Choosing moments to bound the energy of aniline in the Hubbard model

The molecule is C₆H₇N, with the SMILES Nc1ccccc1. Its seven heavy atoms, numbered in that order, have one π orbital each, and the seven bonds are 1–2–…–7 and 2–7. The Hamiltonian is H = −t Σ hᵢⱼ + Σ εᵢnᵢ + U Σ nᵢ↑nᵢ↓, where hᵢⱼ = Σσ (c†ᵢσ cⱼσ + h.c.) hops along a bond. Here t = 1 and U = 1, so energies are in units of t. The site energy εᵢ is −2 on nitrogen 1, and 0 elsewhere.

E₀ is the lowest energy of this finite lattice model with eight π electrons. Which of nine families of constraints raise a lower bound on it most cheaply?

Bounds are rounded outwards (lower ones down, upper ones up), and in the table of candidates, shares between 1.5% and 2% are rounded down. Unless stated otherwise, gaps and percentages come from the printed numbers.

The Hückel levels are −2.609, −1.790, −1, −0.755, 1, 1.108 and 2.047, so eight free electrons close a shell below a gap of 1.755, at a total of −12.31. With the interaction, the best determinant found gives E₀ ≤ −9.85627, and a Lanczos vector of spin 0 over 1225 determinants gives E₀ ≤ −9.95425. Their difference, 0.09798, serves as the correlation energy.

A ground state makes the matrix ⟨A†B⟩ positive semidefinite for A, B in any list of operators, and has ⟨A†(Σnᵢ − 8)⟩ = 0, so the least ⟨H⟩ under these conditions is a lower bound. The first list has 1, cᵢσ, nᵢ, nᵢ↑nᵢ↓, cᵢ↑cᵢ↓, the spins Sᵢ and their adjoints. Averaging over spin rotations and the symmetry (3↔7, 4↔6) leaves 99 unknown moments, and the bound is −11.30309. No state has the optimal moments found. They make atom 2 empty, single and double with probabilities p₀ = 0.000, p₁ = 1.000 and p₂ = 0.000, for which Cauchy–Schwarz limits √(⟨h₁₂⟩² + ⟨h₂₃⟩² + ⟨h₂₇⟩²) to √(8p₁)(√p₀ + √p₂) = 0.00, yet they have √(0.601² + 1.272² + 1.272²) = 1.90.

At atom 2 the equations of motion are
  [c₂↑, H] = −c₁↑ − c₃↑ − c₇↑ + n₂↓c₂↑,
  [n₂↓c₂↑, H] = n₂↓c₂↑ − (n₂↓c₁↑ − S⁻₂c₁↓ + c†₁↓c₂↑c₂↓) − (n₂↓c₃↑ − S⁻₂c₃↓ + c†₃↓c₂↑c₂↓) − (n₂↓c₇↑ − S⁻₂c₇↓ + c†₇↓c₂↑c₂↓).
They suggest some of these nine candidates, each taken together with adjoints, spin-rotated images and i ↔ j:
- Hubbard operators: nᵢ↓cᵢ↑ on the 7 atoms
- bond hops: c†ᵢσ cⱼσ′ on the 7 bonds
- spin-dressed electrons: Sᶻᵢcⱼ↑ + S⁻ᵢcⱼ↓ on the 7 bonds
- charge-dressed electrons: nᵢcⱼ↑ on the 7 bonds
- assisted hops: Σσ (nᵢ,−σ − ½)c†ᵢσ cⱼσ on the 7 bonds
- distant spin dressings: Sᶻᵢcₖ↑ + S⁻ᵢcₖ↓ on the 8 pairs i, k two bonds apart
- three-site operators: the spin-½ parts of c†cc, one factor per atom, on the 8 connected triples
- three-site density matrices: ρ ⪰ 0 on the 8 connected triples
- stationarity conditions: ⟨[H, A†B]⟩ = 0, true of any eigenstate, for A and B of the form cᵢ↑ or nᵢ↓cᵢ↑

Each round tries every candidate left. The table gives the share of the remaining gap that it closes, and in brackets the moments that it adds. Of those that close at least 2% and a third of the round's largest share, the best per added moment is kept. A row ends when its family is kept. We stop after six rounds. Figures for sets whose bounds aren't printed use unrounded values.

candidate | round 1 | round 2 | round 3 | round 4 | round 5 | round 6
Hubbard operators | 96% (37)
bond hops | 84% (105) | 0% (97) | 3% (84) | 6% (68) | 37% (50)
spin-dressed electrons | 0% (90) | 59% (114)
charge-dressed electrons | 54% (90) | 38% (114) | 15% (169) | 23% (222) | 33% (180) | 15% (180)
assisted hops | 35% (187) | 0.1% (170) | 1.5% (170) | 2% (170) | 0% (94) | 12% (146)
distant spin dressings | 0% (108) | 18% (126) | 35% (198)
three-site operators | 0% (466) | 24% (575) | 52% (789) | 77% (957) | 81% (865) | 75% (835)
three-site density matrices | 71% (313) | 14% (288) | 9% (241) | 31% (225)
stationarity conditions | 0% (46) | 4% (32) | 1% (32) | 1% (32) | 7% (22) | 7% (22)

round | added | moments | largest block | seconds for the kept set | E₀ ≥ | gap/correlation energy
1 | Hubbard operators | 136 | 10 | 0.08 | −10.01055 | 57%
2 | spin-dressed electrons | 250 | 18 | 0.2 | −9.97754 | 24%
3 | distant spin dressings | 448 | 26 | 0.5 | −9.96935 | 15%
4 | three-site density matrices | 673 | 26 | 1.2 | −9.96471 | 11%
5 | bond hops | 723 | 26 | 1.5 | −9.96087 | 6.8%
6 | three-site operators | 1558 | 50 | 12 | −9.95593 | 1.7%

The spin-dressed electrons work together with the Hubbard operators: they raise the bound by under 0.001 in round 1, but by 0.03301 in round 2. Once the Hubbard operators are in, the gain from bond hops falls from 1.137 to under 0.001. Leaving one family out of the final set multiplies its gap by 16 (Hubbard operators), 4.9 (spin-dressed electrons), 3.9 (distant spin dressings), 1.26 (three-site density matrices), 1.16 (bond hops) and 3.9 (three-site operators).

Here are some uncertified moments of the optima found, beside the symmetry-averaged trial state's. Spin correlations are left out where the energy needn't fix them yet.

moment | round 1 | round 2 | round 6 | trial state
⟨n₁⟩ | 1.879 | 1.881 | 1.881 | 1.881
⟨n₂⟩ | 0.957 | 0.956 | 0.954 | 0.954
⟨n₃⟩ | 1.053 | 1.054 | 1.054 | 1.054
⟨n₄⟩ | 1.009 | 1.008 | 1.007 | 1.007
⟨n₅⟩ | 1.039 | 1.040 | 1.041 | 1.041
⟨n₁↑n₁↓⟩ | 0.881 | 0.883 | 0.884 | 0.884
⟨n₂↑n₂↓⟩ | 0.182 | 0.195 | 0.199 | 0.200
⟨n₃↑n₃↓⟩ | 0.226 | 0.237 | 0.244 | 0.244
⟨n₄↑n₄↓⟩ | 0.204 | 0.213 | 0.219 | 0.220
⟨n₅↑n₅↓⟩ | 0.219 | 0.230 | 0.237 | 0.238
⟨h₁₂⟩ | 0.701 | 0.696 | 0.696 | 0.696
⟨h₂₃⟩ | 1.224 | 1.232 | 1.234 | 1.234
⟨h₃₄⟩ | 1.325 | 1.329 | 1.333 | 1.333
⟨h₄₅⟩ | 1.298 | 1.303 | 1.305 | 1.305
⟨S₁·S₂⟩ | – | −0.044 | −0.046 | −0.046
⟨S₂·S₃⟩ | – | −0.180 | −0.174 | −0.174
⟨S₃·S₄⟩ | – | −0.213 | −0.206 | −0.205
⟨S₄·S₅⟩ | – | −0.205 | −0.197 | −0.196

The mean occupations per one-electron orbital, each rounded on its own, are:

level | round 1 | round 2 | round 6 | trial state
−2.609 | 1.998 | 1.996 | 1.996 | 1.996
−1.790 | 1.993 | 1.992 | 1.991 | 1.991
−1.000 | 1.975 | 1.978 | 1.984 | 1.985
−0.755 | 1.961 | 1.978 | 1.986 | 1.987
1.000 | 0.036 | 0.025 | 0.017 | 0.016
1.108 | 0.029 | 0.022 | 0.016 | 0.015
2.047 | 0.008 | 0.007 | 0.010 | 0.010

With the multipliers checked in interval arithmetic, the families kept give −9.95593 ≤ E₀ ≤ −9.95425.